The anatomy of a DQG certificate for doublet NbC, (9e, 10o)

The bond length is set to 1.71 Å. H is the Coulomb Hamiltonian of 9 electrons in the 10 natural orbitals of a ²A₂ CASSCF/def2-SVP (core potential on Nb) solution, with 5 inner orbitals (3 a₁, 1 b₁, 1 b₂) kept full. This finite model is defined by its integrals in double precision, and its lower bounds say nothing about the continuum.

Orbitals (C2v labels; main atomic weights; outer means beyond the valence shells):
1 (a₁): σ; C 2s 65%, Nb 4d 28%
2 (b₁), 3 (b₂): π; Nb 4d 52%, C 2p 47%
4 (a₁): mixed σ; Nb 4d 38%, C 2p 32%
5 (a₂): Nb 4dδ
6 (a₁): σ*; C 2p 61%, Nb 4d 25%
7 (b₁), 8 (b₂): π*; C 2p 52%, Nb 4d 46%
9 (a₁): partly outer σ
10 (a₁): outer σ

The determinant Φ with occupations |2222100000⟩ and unpaired spins up lies at −93.9565 hartree. E is H's lowest doublet eigenvalue, in millihartree (mEh) from there, and −E will be called the correlation energy. Which spin and symmetry blocks of the D, Q and G conditions carry the lower bound, and which squares hold its slack?

Energy bounds are rounded outwards (lower ones down, upper ones up). The gaps and percentages that follow come from the printed numbers, except the channels' shares in Φ and Ψ, which are rounded to add up to 100%.

⟨H⟩ is linear in the one- and two-electron density matrices (the moments), so its minimum under conditions that every state obeys is a lower bound, here certified in interval arithmetic. The minimizing moments are called the optimum. With annihilators a, occupations n = a†a and their total N, ⟨B†B⟩ ≥ 0 for any linear combination B of monomials aa (D), a†a† (Q) or a†a (G). For aaa (T1) or a†aa (T2), the three-electron terms cancel in ⟨B†B + BB†⟩ ≥ 0. T2′ is ⟨B†B + CC†⟩ ≥ 0, where C is of type a†aa and B adds single annihilators to it. The moments are averaged over the doublet (Φ's and Ψ's below, too), and obey the sum rules ⟨S²⟩ = 3/4 and ⟨X(N − 9)⟩ = 0 for X = 1 or a†a. So the 9 electrons form 12 singlet and 24 triplet pairs, and the 11 holes 35/2 and 75/2. The singlet operators are P(p,q) = (a_p↑a_q↓ + a_q↑a_p↓)/√2, P(p,p) = a_p↑a_p↓ and C(p,q) = (a†_p↑a_q↑ + a†_p↓a_q↓)/√2, and the triplets are represented by R(p,q) = a_p↑a_q↑ and M(p,q) = a†_p↑a_q↓. Each condition thus splits into a singlet and a triplet channel, which are matrices with a row for each operator.

Full CI (6,884 ²A₂ functions) gives a state Ψ with the leading weights |2222100000⟩ 0.857, |2220120000⟩ 0.019, |2112101100⟩ 0.015, |2121111000⟩ 0.014, |2211110100⟩ 0.014, |2022102000⟩ 0.013 and occupations 1.967, 1.919, 1.919, 1.900, 1.001, 0.098, 0.082, 0.082, 0.026, 0.005. Ψ proves E ≤ −182.34 and is numerically exact, so a lower bound's gap to that is its own slack. DQG gives E ≥ −217.7 in 0.4 s, a gap of 35.36 mEh, or 19% of the correlation energy.

The multipliers found write H − L = Σ w B†B, with L the bound and w ≥ 0 in mEh, up to the sum rules and the spin average. So in Φ the squares add up to −L = 217.7 mEh. These are the largest, with the leading terms of each normalized B (all such details are uncertified).
block | terms of B that annihilate Φ | its other terms | w | ⟨B†B⟩ in Φ | product
G singlet A₁ | 0.45 C(1,9) + 0.40 C(2,7) − 0.40 C(3,8) + … | 0.27 C(5,5) + 0.19 C(7,2) − 0.19 C(8,3) − 0.17 C(6,4) + 0.10 C(9,1) + … | 1263 | 0.11 | 139
Q singlet A₁ | 0.74 P†(1,1) + 0.36 P†(1,4) + 0.29 P†(4,4) + … | 0.11 P†(7,7) + 0.11 P†(8,8) + 0.11 P†(6,6) + 0.05 P†(9,9) + 0.03 P†(10,10) + … | 304 | 0.038 | 11.6
G singlet A₁ | 0.62 C(4,10) − 0.46 C(1,10) + 0.31 C(1,6) + … | 0.07 C(6,4) + 0.07 C(4,4) + 0.06 C(6,1) + 0.06 C(10,4) − 0.05 C(5,5) + … | 720 | 0.015 | 10.8
D singlet A₁ | 0.79 P(10,10) + 0.32 P(9,9) + 0.25 P(1,10) + … | 0.09 P(4,4) + 0.07 P(1,1) + 0.06 P(2,2) + 0.06 P(3,3) − 0.02 P(1,4) | 268 | 0.020 | 5.36
That is 77% of the sum.

In Ψ they add up to the gap, and the bound would be exact if every B annihilated Ψ. These are the largest there.
block | terms of B that annihilate Φ | its other terms | w | ⟨B†B⟩ in Ψ | product
G singlet A₁ | 0.45 C(1,9) + 0.40 C(2,7) − 0.40 C(3,8) + … | 0.27 C(5,5) + 0.19 C(7,2) − 0.19 C(8,3) − 0.17 C(6,4) + 0.10 C(9,1) + … | 1263 | 0.0023 | 2.90
G singlet A₁ | 0.62 C(4,10) − 0.46 C(1,10) + 0.31 C(1,6) + … | 0.07 C(6,4) + 0.07 C(4,4) + 0.06 C(6,1) + 0.06 C(10,4) − 0.05 C(5,5) + … | 720 | 0.0022 | 1.58
G singlet B₂ | 0.52 C(1,8) − 0.44 C(3,10) + 0.36 C(1,3) + … | 0.06 C(8,1) + 0.04 C(8,4) − 0.03 C(10,3) + 0.03 C(5,2) − 0.02 C(9,3) + … | 346 | 0.0044 | 1.52
G singlet B₁ | 0.52 C(1,7) + 0.44 C(2,10) − 0.36 C(1,2) + … | 0.06 C(7,1) + 0.04 C(7,4) + 0.03 C(10,2) − 0.03 C(5,3) + 0.02 C(9,2) + … | 346 | 0.0044 | 1.52
That is 21% of the sum.

Each channel's share of those two sums, over all its squares before rounding, and the bound without it:
channel | rows | in Φ | in Ψ | E ≥ without it | factor on the gap
D singlet | 55 | 5% | 10% | −227.0 | ×1.26
D triplet | 45 | < 1% | 7% | −221.2 | ×1.10
Q singlet | 55 | 7% | 9% | −227.9 | ×1.29
Q triplet | 45 | < 1% | < 1% | −217.7 | ×1.00
G singlet | 100 | 78% | 54% | −1888 | ×48.2
G triplet | 100 | 10% | 20% | −237.0 | ×1.55

Without the G singlet, the optimum violates G, for example on orbitals 2, 3 [π] and 7, 8 [π*]. Take B₁ = a†₇↑a₂↑, B₂ = a†₃↑a₈↑ and B₃ = a†₃↓a₈↓.
rounded mean of | Ψ | optimum
B₁†B₁ = n₂↑(1−n₇↑) = n₂↑ − n₂↑n₇↑ | 0.954 | 0.602
B₂†B₂ = (1−n₃↑)n₈↑ = n₈↑ − n₃↑n₈↑ | 0.035 | 0.234
B₃†B₃ = (1−n₃↓)n₈↓ = n₈↓ − n₃↓n₈↓ | 0.035 | 0.234
B₁†B₂ = a†₂↑a₇↑a†₃↑a₈↑ = a†₂↑a†₃↑a₈↑a₇↑ | 0.047 | 0.412
B₁†B₃ = a†₂↑a₇↑a†₃↓a₈↓ = a†₂↑a†₃↓a₈↓a₇↑ | 0.078 | 0.406
B₂†B₃ = a†₈↑a₃↑a†₃↓a₈↓ = −a†₃↓a†₈↑a₈↓a₃↑ | 0.015 | −0.041
For B = B₁ − B₂ − B₃, the last column gives ⟨B†B⟩ = 0.602 + 0.234 + 0.234 − 2×0.412 − 2×0.406 − 2×0.041 = −0.648, against 0.804 in Ψ.

Without the G triplet, the optimum violates G, for example on orbital 1 [σ]. For B = a†₁↑a₁↓, B†B = (1−n₁↑)n₁↓ = n₁↓ − n₁↑n₁↓ has the mean 0.011 in Ψ, but −0.014 in that optimum.

Without the Q singlet, the optimum violates Q, for example on orbital 5 [Nb 4dδ]. For B = a†₅↑a†₅↓, B†B = (1−n₅↑)(1−n₅↓) = 1 − n₅↑ − n₅↓ + n₅↑n₅↓ has the rounded mean 0.000 in Ψ, but −0.027 in that optimum.

Without the D singlet, the optimum violates D, for example on orbitals 5 [Nb 4dδ] and 9 [partly outer σ]. Take B₁ = a₅↓a₅↑ and B₂ = a₉↓a₉↑.
rounded mean of | Ψ | optimum
B₁†B₁ = n₅↑n₅↓ | 0.001 | 0.027
B₂†B₂ = n₉↑n₉↓ | 0.003 | 0.004
B₁†B₂ = a†₅↑a†₅↓a₉↓a₉↑ | 0.000 | −0.055
In the last column the cross term's size exceeds the Cauchy–Schwarz limit √(0.027×0.004) = 0.010. For B = B₁ + B₂, ⟨B†B⟩ = 0.027 + 0.004 − 2×0.055 = −0.079, against 0.004 in Ψ.

Without the D triplet, the optimum violates D, for example on orbitals 4 [mixed σ] and 10 [outer σ]. For B = a₁₀↑a₄↑, B†B = n₄↑n₁₀↑ has the mean 0.0010 in Ψ, but −0.0017 in that optimum.

Dropping a single symmetry block of G gives these lower bounds, and factors on the gap.
symmetry | rows | singlet | triplet
A₁ | 34 | −1872 (×47.8) | −235.6 (×1.51)
A₂ | 18 | −224.6 (×1.20) | −217.9 (×1.01)
B₁ | 24 | −230.0 (×1.35) | −218.0 (×1.01)
B₂ | 24 | −230.0 (×1.35) | −218.0 (×1.01)

Adding three-index channels to DQG, one at a time:
added | rows | E ≥ | gap closed | seconds
T1 doublet | 330 | −201.90 | 45% | 0.9
T1 quartet | 120 | −214.8 | 8.2% | 0.4
T2′ doublet | 1010 | −184.89 | 93% | 6.4
T2′ quartet | 450 | −202.8 | 42% | 1.0
all four | 1910 | −184.87 | 93% | 7.9